# Onsager's bound, improved by the squares of the random-phase approximation: 4 electrons in 5 orbitals of TiFO⁺

TiFO⁺, linear at the metal. It lies along z. Bond lengths in Å: Ti–O 1.60. We keep 4 electrons in 5 localized RHF/def2-SVP orbitals, and freeze the other 34. Filled in the mean field: 1 = σ(Ti–O), 2 = πx(Ti–O). Empty: 3 = dx²−y²(Ti), 4 = πx*(Ti–O), 5 = σ*(Ti–O).

H = Σ h_pq E_pq + ½ Σ (pq|rs) (E_pq E_rs − δ_qr E_ps), where E_pq = a†_p↑ a_q↑ + a†_p↓ a_q↓. It is defined by these rounded integrals, in millihartree, with h_pq = h_qp and (pq|rs) = (qp|rs) = (rs|pq). Any others are zero.
h11 = −3122, h22 = −2574, h33 = −1785, h44 = −1930, h55 = −1720, h13 = 5, h15 = 305, h24 = 281, h35 = 6
(11|11) = 816, (11|22) = 620, (11|33) = 406, (11|44) = 495, (11|55) = 521, (22|22) = 599, (22|33) = 358, (22|44) = 455, (22|55) = 427, (33|33) = 635, (33|44) = 528, (33|55) = 527, (44|44) = 554, (44|55) = 531, (55|55) = 569
(12|12) = 55, (13|13) = 4, (14|14) = 12, (15|15) = 128, (23|23) = 6, (24|24) = 135, (25|25) = 12, (34|34) = 19, (35|35) = 20, (45|45) = 16
(11|15) = −128, (11|24) = −90, (22|13) = 1, (22|15) = −97, (22|24) = −115, (22|35) = −3, (33|15) = 105, (33|24) = 118, (44|13) = −2, (44|15) = 47, (44|24) = 52, (44|35) = −8, (55|15) = 57, (55|24) = 59
(12|14) = −14, (12|23) = 6, (12|25) = −16, (12|34) = 5, (12|45) = 16, (13|24) = −1, (13|35) = 8, (14|23) = 1, (14|25) = 11, (14|34) = 3, (15|24) = 109, (23|34) = 10, (23|45) = 3, (24|35) = −4, (25|34) = 2, (34|45) = 5

Proved bounds are rounded outwards, the gaps between them come from the printed numbers, and a number after “at most” is rounded up. Means, estimates and other approximate numbers below are rounded one at a time, so a list of them can miss its exact total in the last digit, and one that shows as zero may just be small. The bounds and gains that are used to compare choices come from unrounded coefficients, so a proof with rounded ones can differ from them. Choices that are combined are tuned again together, so their gains do not simply add.

The aim is to bound the lowest energy E of 4 electrons from below, by writing H as nonnegative operators plus a one-electron operator. Write E12 for E_pq with p = 1 and q = 2, n1 = E11, T12 = E12 + E21 and |A|² = A†A.

## The repulsion as a sum of squares

Measure the densities from their mean-field values: δn1 = n1 − 2, δn2 = n2 − 2, δn3 = n3, δn4 = n4 and δn5 = n5. Let X_pq be δn_p for p = q and T_pq for p < q, and W = ½ Σ (pq|rs) X_pq X_rs, summed over p ≤ q and r ≤ s. Then H − W = Σ h_pq E_pq + J − S. Here J is the mean field's Hartree potential less its Hartree energy, and S = ½ Σ (pr|rq) E_pq is the self-interaction:
J = −5310 + 2872 n1 + 2438 n2 + 1528 n3 + 1900 n4 + 1896 n5 + 2 T13 − 450 T15 − 410 T24 − 6 T35
S = 507.5 n1 + 403.5 n2 + 342 n3 + 368 n4 + 372.5 n5 + 4.5 T13 − 39.5 T15 − 33.5 T24 + 2.5 T35

Completing the square in each X in turn (a Cholesky factorization) writes W as a sum of squares of Hermitian operators, whose weights are all positive: δn1 408, δn2 64, δn3 207, δn4 26, δn5 20, T12 28, T13 1.9, T14 4.2, T15 11, T23 2.3, T24 4.8, T25 0.82, T34 0.82, T35 1.3, T45 3.9. Dropping W, as Onsager did, leaves
H ≥ −5310 − 757.5 n1 − 539.5 n2 − 599 n3 − 398 n4 − 196.5 n5 + 2.5 T13 − 105.5 T15 − 95.5 T24 − 2.5 T35
A one-electron operator is least when the lowest eigenvectors of its matrix are filled with two electrons each. Its eigenvalues, rounded down, are −776.8, −599, −587.7, −349.9 and −177.3, so E ≥ −5310 − 2·776.8 − 2·599 = −8061.6. Here and below, weights and slacks are shown rounded, but the weights' signs and the bounds on the eigenvalues were checked in exact arithmetic.

## A trial state

H is small enough to diagonalize numerically, so we use the ground state and its energy to choose a short trial state, allowing up to seven configurations and 26 determinants in all. For an upper bound, mix these configurations, where |2↑0↓0⟩ means a†_1↑ a†_1↓ a†_2↑ a†_4↓ acting on the vacuum, and so on:
φ1 = |22000⟩
φ2 = |↑↑0↓↓⟩ − |↑↓0↑↓⟩ − |↓↑0↓↑⟩ + |↓↓0↑↑⟩
φ3 = |20020⟩
φ4 = |2↑0↓0⟩ − |2↓0↑0⟩
φ5 = |02002⟩
φ6 = |↑002↓⟩ − |↓002↑⟩
φ7 = |0↑0↓2⟩ − |0↓0↑2⟩
The determinant |22000⟩ has the energy −2·3122 − 2·2574 + 816 + 599 + 4·620 − 2·55 = −7607. By the Slater–Condon rules, the lower triangle of ⟨φi|H + 7607|φj⟩ is
φ1: 0
φ2: 414, 6102
φ3: 135, 404, 829
φ4: 0, 540, 334, 856
φ5: 128, 404, 0, 0, 1871
φ6: 0, 1236, 542, 414, 0, 4264
φ7: 0, 1280, 0, 256, 568, 404, 5420
Take ψ = 100 φ1 − 7 φ2 − 17 φ3 + 8 φ4 − 6 φ5 + 3 φ6 + 2 φ7. Then ⟨ψ|H + 7607|ψ⟩ = −616421 and ⟨ψ|ψ⟩ = 10675, so E ≤ −7607 − 616421/10675 ≤ −7664.7.

## Where the slack is

Dropping W treats every X as if it could stay at zero. But in |22000⟩ a transition density T_ia, from an orbital i to an emptier orbital a, has ⟨T_ia²⟩ = n_i − n_a, so the loss should be near ½ Σ (n_i − n_a)(ia|ia) = 4 + 12 + 128 + 6 + 135 + 12 = 297. The bounds are in fact about 396.9 apart, of which ⟨W⟩ in ψ is 225.1, and 171.7 is the one-electron operator's mean in ψ above its minimum. Rounding accounts for the remaining 0.1.

## Squares that nearly vanish on the ground state

The de-excitation E_ia gives zero on the mean-field state, so a square built around it wastes little. With a little T_ia added, w E_ia + c T_ia = (w + c) E_ia + c E_ai has the form of an annihilation operator of the random-phase approximation. For any C = Σ c_pq X_pq and w > 0,
|w E_ia + C|²/w = w E_ai E_ia + ½ (T_ia C + C T_ia) + C²/w + ½ [E_ai − E_ia, C].
The two middle terms come out of W. The commutator is a one-electron operator, by [E_pq, E_rs] = δ_qr E_ps − δ_ps E_rq. The first term has to be paid for by the gap between the two orbitals' levels, which are the coefficients of n_i and n_a in the bound on H above. The operator E_ai E_ia is at most 2, and vanishes if a is empty or i is full, so for any split w = u + v with u, v ≥ 0,
2u (2 − n_i) + 2v n_a − w E_ai E_ia ≥ 0.
Subtracting this from H raises level i by 2u and lowers level a by 2v. For an estimate take C = c T_ia alone. It uses up the term ½ K T_ia² of W, where K = (ia|ia), when c + c²/w = K/2, and its commutator c (n_a − n_i) then gains c for each electron that i has more than a. The levels meet when 2w + 2c reaches their gap Δ, which gives c = KΔ/(2K + 2Δ).

| excitation i → a | K | Δ | c | w | estimated gain |
| --- | --- | --- | --- | --- | --- |
| 1 → 3 | 4 | 158.5 | 2 | 77 | 4 |
| 1 → 4 | 12 | 359.5 | 6 | 174 | 12 |
| 1 → 5 | 128 | 561 | 52.1 | 228 | 104 |
| 2 → 3 | 6 | −59.5 | none | none | none |
| 2 → 4 | 135 | 141.5 | 34.5 | 36 | 69 |
| 2 → 5 | 12 | 343 | 6 | 166 | 12 |

Excitations that share an orbital have to share its distance from the Fermi level, so begin with the best set that share none, leaving out any that gains under a tenth as much as the largest. That is 1 → 5 and 2 → 4, for an estimated gain of 173. Once T_ia² is used up, W can stay positive only if its other terms with T_ia go too. So each further X_pq enters C with about (ia|pq)/(1 + 2c/w), less whatever any other squares already take of that coupling. Since all the levels have to fit around one Fermi level, we take w and its split into u and v from a numerical optimization of every coefficient, and then tune them to suit this rule for C.

For 1 → 5 take u = 69 and v = 71:
276 − 138 n1 + 142 n5 − 140 E51E15 ≥ 0
|140 E15 + C15|²/140 ≥ 0, with C15 = 47.5 T15 − 75 δn1 − 55 δn2 + 60 δn3 + 27 δn4 + 33 δn5 + 61.5 T24
½ [E51 − E15, C15] = −47.5 n1 + 47.5 n5 − 54 T15

For 2 → 4 take u = 0 and v = 1:
2 n4 − E42E24 ≥ 0
|E24 + C24|²/1 ≥ 0, with C24 = 5.7 T24 − 2 δn1 − 5 δn2 + 5 δn3 + 2 δn4 + 2 δn5 + 0.4 T15
½ [E42 − E24, C24] = −5.7 n2 + 5.7 n4 − 3.5 T24

Subtract all these nonnegative operators from H. An exact Cholesky factorization confirms that what remains of W is still a sum of squares. Its terms in the T_ia² are roughly
2.0 T13² + 6.0 T14² + 0.22 T15² + 3.0 T23² + 2.3 T24² + 6.0 T25²
Dropping it leaves
H ≥ −5586 − 572 n1 − 533.8 n2 − 599 n3 − 405.7 n4 − 386 n5 + 2.5 T13 − 51.5 T15 − 92 T24 − 2.5 T35
Its eigenvalues, rounded down, are −599.3, −585.1, −581.9, −372.7 and −357.7, so E ≥ −5586 − 2·599.3 − 2·585.1 = −7954.8.

The lower bound is at most 290.1 below the upper bound. Evaluating each nonnegative part in ψ shows where that slack lies.

| part | slack |
| --- | --- |
| the bound on E51E15 | 1.2 |
| the square for 1 → 5 | 26.9 |
| the bound on E42E24 | 0.1 |
| the square for 2 → 4 | 53.1 |
| what remains of W | 52.4 |
| the one-electron part | 156.5 |
| rounding of the total and of the rows above | −0.1 |

## What to add next

- A square for another excitation takes its exchange integral out of W, but competes for the same gaps.
- The bound on E_ai E_ia is loose when both electrons have moved from i to a. Squares of pair operators can put that slack to use. A plain square leaves a loss of K − 2c = K²/(K + Δ), which is roughly twice the pair's true correlation energy, so they should win back about half of that.
- Any sum q of the δn is an integer, so q(q + 1) ≥ 0 and q(q − 1) ≥ 0. Subtracting a multiple of the first spends some of W to lower those orbitals' levels, and of the second to raise them, which can leave more room for u and v.
- A leftover term in T_ia lets the one-electron part mix i and a without paying any repulsion. Centring the squares on another density adds that density's potential, which can cancel the term.

With every coefficient optimized numerically, the inequalities used so far would give about −7948.0. The table has a selection of candidates. The last column is how much each candidate would add to that, optimized in the same way (computed, not proved).

| candidate | evidence | gain |
| --- | --- | --- |
| a square for 1 → 3 | what remains of W's T13² term is 4 in ψ, and level 3 is now 27 below level 1 | 2.6 |
| a square for 1 → 4 | what remains of W's T14² term is 11 in ψ, and level 4 is now 166 above level 1 | 10.5 |
| a square for 2 → 3 | what remains of W's T23² term is 6 in ψ, and level 3 is now 65 below level 2 | 1.0 |
| a square for 2 → 5 | what remains of W's T25² term is 11 in ψ, and level 5 is now 148 above level 2 | 7.8 |
| pair squares for 1 → 5 | ½ K²/(K + Δ) ≈ 11.9 | 22.2 |
| pair squares for 2 → 4 | ½ K²/(K + Δ) ≈ 33.0 | 0.0 |
| a downward shift of levels 2 and 4 | now at −534 and −406 | 38.3 |
| an upward shift of level 3 | now at −599 | 51.9 |
| new centres | T24 has the coefficient −92, and level 4 is now 128 above level 2 | 206.1 |

Go through the best candidates in order of gain, keeping each that still adds enough to those already kept, up to three now and two more in a second and last round. What counts as enough is set afresh in each round, from its best gain and the distance to the upper bound. Take new centres, for a bound of about −7741.9. We also tried an upward shift of level 3 on top of that, but the gain was only 0.4.

After that the others would add: a square for 1 → 3, 3.0; a square for 1 → 4, 7.8; a square for 2 → 3, 4.2; a square for 2 → 5, 7.0; pair squares for 1 → 5, 6.4; pair squares for 2 → 4, 10.8; a downward shift of levels 2 and 4, 0.3; an upward shift of level 3, 0.4.

Take pair squares for 2 → 4 as well, for a bound of about −7731.1.

## The improved proof

Start again from Onsager's form of H, with new weights and with operators D in place of the C. The weights are found as before, and the D follow the same rule as the C. With that rule and the rounding, the proof can fall short of the optimized bound.

With the pair operator P_p = a_p↓ a_p↑, the bound on E_ai E_ia still holds after subtracting 2u |P_i†|² + 2v |P_a|². Put in their place 2u |P_i† + t P_a†|² + 2v |P_a + t P_i|², which nearly vanish if −t is near the amplitude for moving the pair from i to a. Since 2 (P_a†P_i + P_i†P_a) = T_ia² − 2 E_ai E_ia + n_a − n_i, 2|P_i|² ≤ n_i and 2|P_a†|² ≤ 2 − n_a, that gives
2u (2 − n_i) + 2v n_a + ½ s (T_ia² + n_a − n_i) + u t² (2 − n_a) + v t² n_i − w E_ai E_ia ≥ 0,
where s = 2 (u + v) t and w = u + v + s. We round u t² and v t² up.

For 1 → 5 take u = 103 and v = 159:
412 − 206 n1 + 318 n5 − 262 E51E15 ≥ 0
|262 E15 + D15|²/262 ≥ 0, with D15 = 50 T15 − 82 δn1 − 53 δn2 + 59 δn3 + 26 δn4 + 33 δn5 + 55.2 T24 + T35
½ [E51 − E15, D15] = −50 n1 + 50 n5 − 0.5 T13 − 57.5 T15

For 2 → 4 take u = 0, v = 63 and s = 31, so that t ≈ 0.25:
−11.6 n2 + 141.5 n4 + 15.5 T24² − 94 E42E24 ≥ 0
|94 E24 + D24|²/94 ≥ 0, with D24 = 30.3 T24 − 34 δn1 − 56 δn2 + 57 δn3 + 25 δn4 + 27 δn5 − T13 + 19.8 T15 − 3 T35
½ [E42 − E24, D24] = −30.3 n2 + 30.3 n4 − 40.5 T24

To recentre, replace each X by X − x in the D and in what remains of W, and each E_ia in its square by E_ia − x_ia/2. These squares stay nonnegative, and the commutators don't change. The x are tuned numerically along with the weights, and x_ia tends to have the opposite sign to the leftover coefficient of T_ia:
−0.04 for δn1, −0.2 for δn2, 0.06 for δn3, 0.12 for δn4, 0.04 for δn5, −0.42 for T13, 0.08 for T24, 0.02 for T35
The old squares minus the new ones is linear in the X, and joins the one-electron part. It is Σ (pq|rs) x_pq (X_rs − ½ x_rs) + ½ Σ (w − 2s) x_ia (T_ia − ½ x_ia). That comes to
228.381 − 59.24 n1 − 61.12 n2 + 44.14 n3 + 13.44 n4 + 16.58 n5 − 2.04 T13 + 47.46 T15 + 54.7 T24 − 3.64 T35

Subtract all these nonnegative operators from H. An exact Cholesky factorization confirms that what remains of W is still a sum of squares. Its terms in the T_ia² are roughly
2.0 T13² + 6.0 T14² + 0.29 T15² + 3.0 T23² + 0.30 T24² + 6.0 T25²
Dropping it leaves
H ≥ −5493.619 − 560.74 n1 − 558.72 n2 − 554.86 n3 − 556.36 n4 − 547.92 n5 + 0.96 T13 − 0.54 T15 − 0.3 T24 − 6.14 T35
Its eigenvalues, rounded down, are −561, −558.8, −558.4, −556.4 and −544.3, so E ≥ −5493.619 − 2·561 − 2·558.8 = −7733.219.

The lower bound is at most 68.6 below the upper bound. Evaluating each nonnegative part in ψ shows where that slack lies.

| part | slack |
| --- | --- |
| the bound on E51E15 | 2.2 |
| the square for 1 → 5 | 6.6 |
| the bound on E42E24 | 1.2 |
| the square for 2 → 4 | 6.0 |
| what remains of W | 51.2 |
| the one-electron part | 1.2 |
| rounding of the total and of the rows above | 0.2 |

## Result

So, rounding outwards, −7733.3 ≤ E ≤ −7664.7 is proved for this Hamiltonian. The window is 68.6 millihartree wide, against the 57.7 by which the upper bound lies below the mean-field determinant. Diagonalizing in floating point gives E ≈ −7665.6, which isn't part of the proof.

# The same method for 6 electrons in 5 orbitals of cis-diazene

cis-diazene (H₂N₂, SMILES [H]/N=N\[H], with its heavy atoms numbered from the left). Bond lengths in Å: N2–N3 1.20; N3–H4 1.04. We keep 6 electrons in 5 localized RHF/6-31G* orbitals, and freeze the other 10. Filled in the mean field: 1 = σ(N3–H4), 2 = sp(N3), 3 = π(N2–N3). Empty: 4 = π*(N2–N3), 5 = σ*(N3–H4).

H = Σ h_pq E_pq + ½ Σ (pq|rs) (E_pq E_rs − δ_qr E_ps), where E_pq = a†_p↑ a_q↑ + a†_p↓ a_q↓. It is defined by these rounded integrals, in millihartree, with h_pq = h_qp and (pq|rs) = (qp|rs) = (rs|pq). Any others are zero.
h11 = −3457, h22 = −3281, h33 = −2825, h44 = −2579, h55 = −2404, h12 = −205, h15 = −503, h25 = −21, h34 = 505
(11|11) = 768, (11|22) = 516, (11|33) = 435, (11|44) = 459, (11|55) = 675, (22|22) = 775, (22|33) = 472, (22|44) = 509, (22|55) = 500, (33|33) = 537, (33|44) = 548, (33|55) = 409, (44|44) = 589, (44|55) = 433, (55|55) = 654
(12|12) = 28, (13|13) = 21, (14|14) = 27, (15|15) = 173, (23|23) = 32, (24|24) = 47, (25|25) = 34, (34|34) = 171, (35|35) = 12, (45|45) = 17
(11|12) = 26, (11|15) = 57, (11|25) = 41, (11|34) = −131, (22|12) = 29, (22|15) = 144, (22|25) = −13, (22|34) = −152, (33|12) = −1, (33|15) = 98, (33|25) = −13, (44|12) = 9, (44|15) = 113, (44|25) = −6, (55|12) = 15, (55|15) = 21, (55|25) = 31, (55|34) = −116
(12|15) = 16, (12|25) = 24, (12|34) = −18, (13|14) = −23, (13|23) = 11, (13|24) = −16, (13|35) = 13, (13|45) = −16, (14|23) = −15, (14|24) = 20, (14|35) = −15, (14|45) = 19, (15|25) = −10, (15|34) = −51, (23|24) = −37, (23|35) = 5, (23|45) = −9, (24|35) = −8, (24|45) = 13, (25|34) = −9, (35|45) = −13

The aim is to bound the lowest energy E of 6 electrons from below, by writing H as nonnegative operators plus a one-electron operator.

## The repulsion as a sum of squares

Measure the densities from their mean-field values: δn1 = n1 − 2, δn2 = n2 − 2, δn3 = n3 − 2, δn4 = n4 and δn5 = n5. Then H − W = Σ h_pq E_pq + J − S.
J = −9852 + 3438 n1 + 3526 n2 + 2888 n3 + 3032 n4 + 3168 n5 + 108 T12 + 598 T15 + 30 T25 − 566 T34
S = 508.5 n1 + 458 n2 + 386.5 n3 + 425.5 n4 + 445 n5 + 38 T12 + 67 T15 + 26 T25 − 36.5 T34

Completing the square in each X in turn (a Cholesky factorization) writes W as a sum of squares of Hermitian operators, whose weights are all positive: δn1 384, δn2 214, δn3 108, δn4 14, δn5 28, T12 11, T13 11, T14 0.90, T15 53, T23 11, T24 1.6, T25 2.7, T34 36, T35 1.6, T45 0.92. Dropping W, as Onsager did, leaves
H ≥ −9852 − 527.5 n1 − 213 n2 − 323.5 n3 + 27.5 n4 + 319 n5 − 135 T12 + 28 T15 − 17 T25 − 24.5 T34
Its eigenvalues, rounded down, are −578, −325.3, −164.4, 29.2 and 320.8, so E ≥ −9852 − 2·578 − 2·325.3 − 2·164.4 = −11987.4.

## A trial state

H is small enough to diagonalize numerically, so we use the ground state and its energy to choose a short trial state, allowing up to seven configurations and 26 determinants in all. For an upper bound, mix these configurations, where |↑↓202⟩ means a†_1↑ a†_2↓ a†_3↑ a†_3↓ a†_5↑ a†_5↓ acting on the vacuum, and so on:
φ1 = |22200⟩
φ2 = |22020⟩
φ3 = |02202⟩
φ4 = |↑2↑↓↓⟩ − 2|↑2↓↑↓⟩ + |↑2↓↓↑⟩ + |↓2↑↑↓⟩ − 2|↓2↑↓↑⟩ + |↓2↓↑↑⟩
φ5 = |20220⟩
φ6 = |02022⟩
φ7 = |↑↓202⟩ − |↓↑202⟩
The determinant |22200⟩ has the energy −2·3457 − 2·3281 − 2·2825 + 768 + 775 + 537 + 4·516 + 4·435 + 4·472 − 2·28 − 2·21 − 2·32 = −11516. By the Slater–Condon rules, the lower triangle of ⟨φi|H + 11516|φj⟩ is
φ1: 0
φ2: 171, 746
φ3: 173, 0, 1830
φ4: −306, −210, −210, 17136
φ5: 47, 32, 0, 0, 1018
φ6: 0, 173, 171, −306, 0, 2578
φ7: 20, 0, −298, 0, 0, 0, 3142
Take ψ = 200 φ1 − 42 φ2 − 19 φ3 + 3 φ4 − 7 φ5 + 4 φ6 − 3 φ7. Then ⟨ψ|H + 11516|ψ⟩ = −2489954 and ⟨ψ|ψ⟩ = 42316, so E ≤ −11516 − 2489954/42316 ≤ −11574.8.

## Where the slack is

Dropping W treats every X as if it could stay at zero. But in |22200⟩ a transition density T_ia, from an orbital i to an emptier orbital a, has ⟨T_ia²⟩ = n_i − n_a, so the loss should be near ½ Σ (n_i − n_a)(ia|ia) = 27 + 173 + 47 + 34 + 171 + 12 = 464. The bounds are in fact about 412.6 apart, of which ⟨W⟩ in ψ is 357.1, and 55.5 is the one-electron operator's mean in ψ above its minimum.

## Squares that nearly vanish on the ground state

| excitation i → a | K | Δ | c | w | estimated gain |
| --- | --- | --- | --- | --- | --- |
| 1 → 4 | 27 | 555 | 13 | 265 | 26 |
| 1 → 5 | 173 | 846.5 | 72 | 351 | 144 |
| 2 → 4 | 47 | 240.5 | 19.7 | 101 | 39 |
| 2 → 5 | 34 | 532 | 16 | 250 | 32 |
| 3 → 4 | 171 | 351 | 57.5 | 118 | 115 |
| 3 → 5 | 12 | 642.5 | 6 | 315 | 12 |

Excitations that share an orbital have to share its distance from the Fermi level, so begin with the best set that share none, leaving out any that gains under a tenth as much as the largest. That is 1 → 5 and 3 → 4, for an estimated gain of 259. Once T_ia² is used up, W can stay positive only if its other terms with T_ia go too. So each further X_pq enters C with about (ia|pq)/(1 + 2c/w), less whatever any other squares already take of that coupling.

For 1 → 5 take u = 170 and v = 61:
680 − 340 n1 + 122 n5 − 231 E51E15 ≥ 0
|231 E15 + C15|²/231 ≥ 0, with C15 = 66.5 T15 + 30 δn1 + 84 δn2 + 63 δn3 + 72 δn4 + 7 δn5 + 9 T12 − 7 T25 − 21.4 T34
½ [E51 − E15, C15] = −66.5 n1 + 66.5 n5 + 3.5 T12 + 11.5 T15 + 4.5 T25

For 3 → 4 take u = 84 and v = 0:
336 − 168 n3 − 84 E43E34 ≥ 0
|84 E34 + C34|²/84 ≥ 0, with C34 = 51.5 T34 − 56 δn1 − 61 δn2 + 5 δn3 + 6 δn4 − 51 δn5 − 7 T12 − 7.8 T15 − 5 T25
½ [E43 − E34, C34] = −51.5 n3 + 51.5 n4 − 0.5 T34

Subtract all these nonnegative operators from H. An exact Cholesky factorization confirms that what remains of W is still a sum of squares. Its terms in the T_ia² are roughly
14 T14² + 0.13 T15² + 24 T24² + 16 T25² + 0.44 T34² + 6.0 T35²
Dropping it leaves
H ≥ −10868 − 121 n1 − 213 n2 − 104 n3 − 24 n4 + 130.5 n5 − 138.5 T12 + 16.5 T15 − 21.5 T25 − 24 T34
Its eigenvalues, rounded down, are −313.1, −110.7, −25.4, −17.4 and 134.9, so E ≥ −10868 − 2·313.1 − 2·110.7 − 2·25.4 = −11766.4.

The lower bound is at most 191.6 below the upper bound.

| part | slack |
| --- | --- |
| the bound on E51E15 | 4.6 |
| the square for 1 → 5 | 12.5 |
| the bound on E43E34 | 7.2 |
| the square for 3 → 4 | 13.0 |
| what remains of W | 119.9 |
| the one-electron part | 34.4 |

## What to add next

With every coefficient optimized numerically, the inequalities used so far would give about −11764.1. The table has a selection of candidates. The last column is how much each candidate would add to that, optimized in the same way (computed, not proved).

| candidate | evidence | gain |
| --- | --- | --- |
| a square for 1 → 4 | what remains of W's T14² term is 26 in ψ, and level 4 is now 97 above level 1 | 19.4 |
| a square for 2 → 4 | what remains of W's T24² term is 42 in ψ, and level 4 is now 189 above level 2 | 36.4 |
| a square for 2 → 5 | what remains of W's T25² term is 33 in ψ, and level 5 is now 344 above level 2 | 32.6 |
| a square for 3 → 5 | what remains of W's T35² term is 11 in ψ, and level 5 is now 235 above level 3 | 4.5 |
| pair squares for 1 → 5 | ½ K²/(K + Δ) ≈ 14.7 | 14.6 |
| pair squares for 3 → 4 | ½ K²/(K + Δ) ≈ 28.0 | 16.3 |
| a downward shift of levels 3 and 4 | now at −104 and −24 | 0.0 |
| an upward shift of levels 3 and 4 | now at −104 and −24 | 1.9 |
| new centres | T34 has the coefficient −24, and level 4 is now 80 above level 3 | 33.2 |

Take a square for 2 → 4, new centres and a square for 2 → 5, for a bound of about −11679.8.

After that the others would add: a square for 1 → 4, 11.8; a square for 3 → 5, 6.3; pair squares for 1 → 5, 14.1; pair squares for 3 → 4, 15.2; a downward shift of levels 3 and 4, 0.0; an upward shift of levels 3 and 4, 5.1.

Take pair squares for 3 → 4 and pair squares for 1 → 5 as well, for a bound of about −11650.5.

## The improved proof

Start again from Onsager's form of H, with new weights and with operators D in place of the C.

For 1 → 5 take u = 113, v = 88 and s = 60, so that t ≈ 0.15:
457.2 − 254 n1 + 203.4 n5 + 30 T15² − 261 E51E15 ≥ 0
|261 E15 + D15|²/261 ≥ 0, with D15 = 46.9 T15 + 33 δn1 + 95 δn2 + 73 δn3 + 84 δn4 + 7 δn5 + 11 T12 − 6.6 T25 − 22.4 T34
½ [E51 − E15, D15] = −46.9 n1 + 46.9 n5 + 3.3 T12 + 13 T15 + 5.5 T25

For 3 → 4 take u = 103, v = 0 and s = 46, so that t ≈ 0.22:
422.4 − 229 n3 + 17.8 n4 + 23 T34² − 149 E43E34 ≥ 0
|149 E34 + D34|²/149 ≥ 0, with D34 = 46.1 T34 − 76 δn1 − 84 δn2 + 7 δn3 + 9 δn4 − 70 δn5 − 9 T12 − 12.8 T15 − 4.8 T25
½ [E43 − E34, D34] = −46.1 n3 + 46.1 n4 − T34

For 2 → 4 take u = 36 and v = 0:
144 − 72 n2 − 36 E42E24 ≥ 0
|36 E24 + D24|²/36 ≥ 0, with D24 = 15.4 T24 − 8 T13 + 11 T14 − 19 T23 − 4 T35 + 7 T45
½ [E42 − E24, D24] = −15.4 n2 + 15.4 n4 − 5.5 T12 − 3.5 T25 − 9.5 T34

For 2 → 5 take u = 0 and v = 48:
96 n5 − 48 E52E25 ≥ 0
|48 E25 + D25|²/48 ≥ 0, with D25 = 13 T25 + 24 δn1 − 9 δn2 − 6 δn3 − δn4 + 17 δn5 + 16 T12 − 1.2 T15 − 1.5 T34
½ [E52 − E25, D25] = −13 n2 + 13 n5 + 0.6 T12 + 8 T15 − 13 T25

To recentre, replace each X by X − x in the D and in what remains of W, and each E_ia in its square by E_ia − x_ia/2. The x are tuned numerically along with the weights, and x_ia tends to have the opposite sign to the leftover coefficient of T_ia:
−0.04 for δn1, −0.1 for δn2, −0.1 for δn3, 0.2 for δn4, 0.04 for δn5, 0.14 for T12, −0.02 for T15, 0.04 for T25
The old squares minus the new ones is linear in the X, and joins the one-electron part. It is Σ (pq|rs) x_pq (X_rs − ½ x_rs) + ½ Σ (w − 2s) x_ia (T_ia − ½ x_ia). That comes to
39.1361 − 2.88 n1 − 22.88 n2 + 5.04 n3 + 9.82 n4 − 2.22 n5 + 3.12 T12 − 6.07 T15 + 6.88 T25 + 13.94 T34

Subtract all these nonnegative operators from H. An exact Cholesky factorization confirms that what remains of W is still a sum of squares. Its terms in the T_ia² are roughly
10 T14² + 0.043 T15² + 1.5 T24² + 0.16 T25² + 0.17 T34² + 5.6 T35²
Dropping it leaves
H ≥ −10836.4639 − 229.48 n1 − 135.48 n2 − 43.36 n3 − 41.98 n4 − 42.52 n5 − 130.28 T12 + 0.93 T15 + 0.88 T25 − 0.06 T34
Its eigenvalues, rounded down, are −321, −44.1, −43.4, −42.5 and −42, so E ≥ −10836.4639 − 2·321 − 2·44.1 − 2·43.4 = −11653.4639.

The lower bound is at most 78.7 below the upper bound.

| part | slack |
| --- | --- |
| the bound on E51E15 | 1.8 |
| the square for 1 → 5 | 2.6 |
| the bound on E43E34 | 0.3 |
| the square for 3 → 4 | 1.7 |
| the bound on E42E24 | 0.1 |
| the square for 2 → 4 | 18.4 |
| the bound on E52E25 | 2.0 |
| the square for 2 → 5 | 7.7 |
| what remains of W | 40.0 |
| the one-electron part | 3.9 |
| rounding of the total and of the rows above | 0.2 |

## Result

So, rounding outwards, −11653.5 ≤ E ≤ −11574.8 is proved for this Hamiltonian. The window is 78.7 millihartree wide, against the 58.8 by which the upper bound lies below the mean-field determinant. Diagonalizing in floating point gives E ≈ −11576.5, which isn't part of the proof.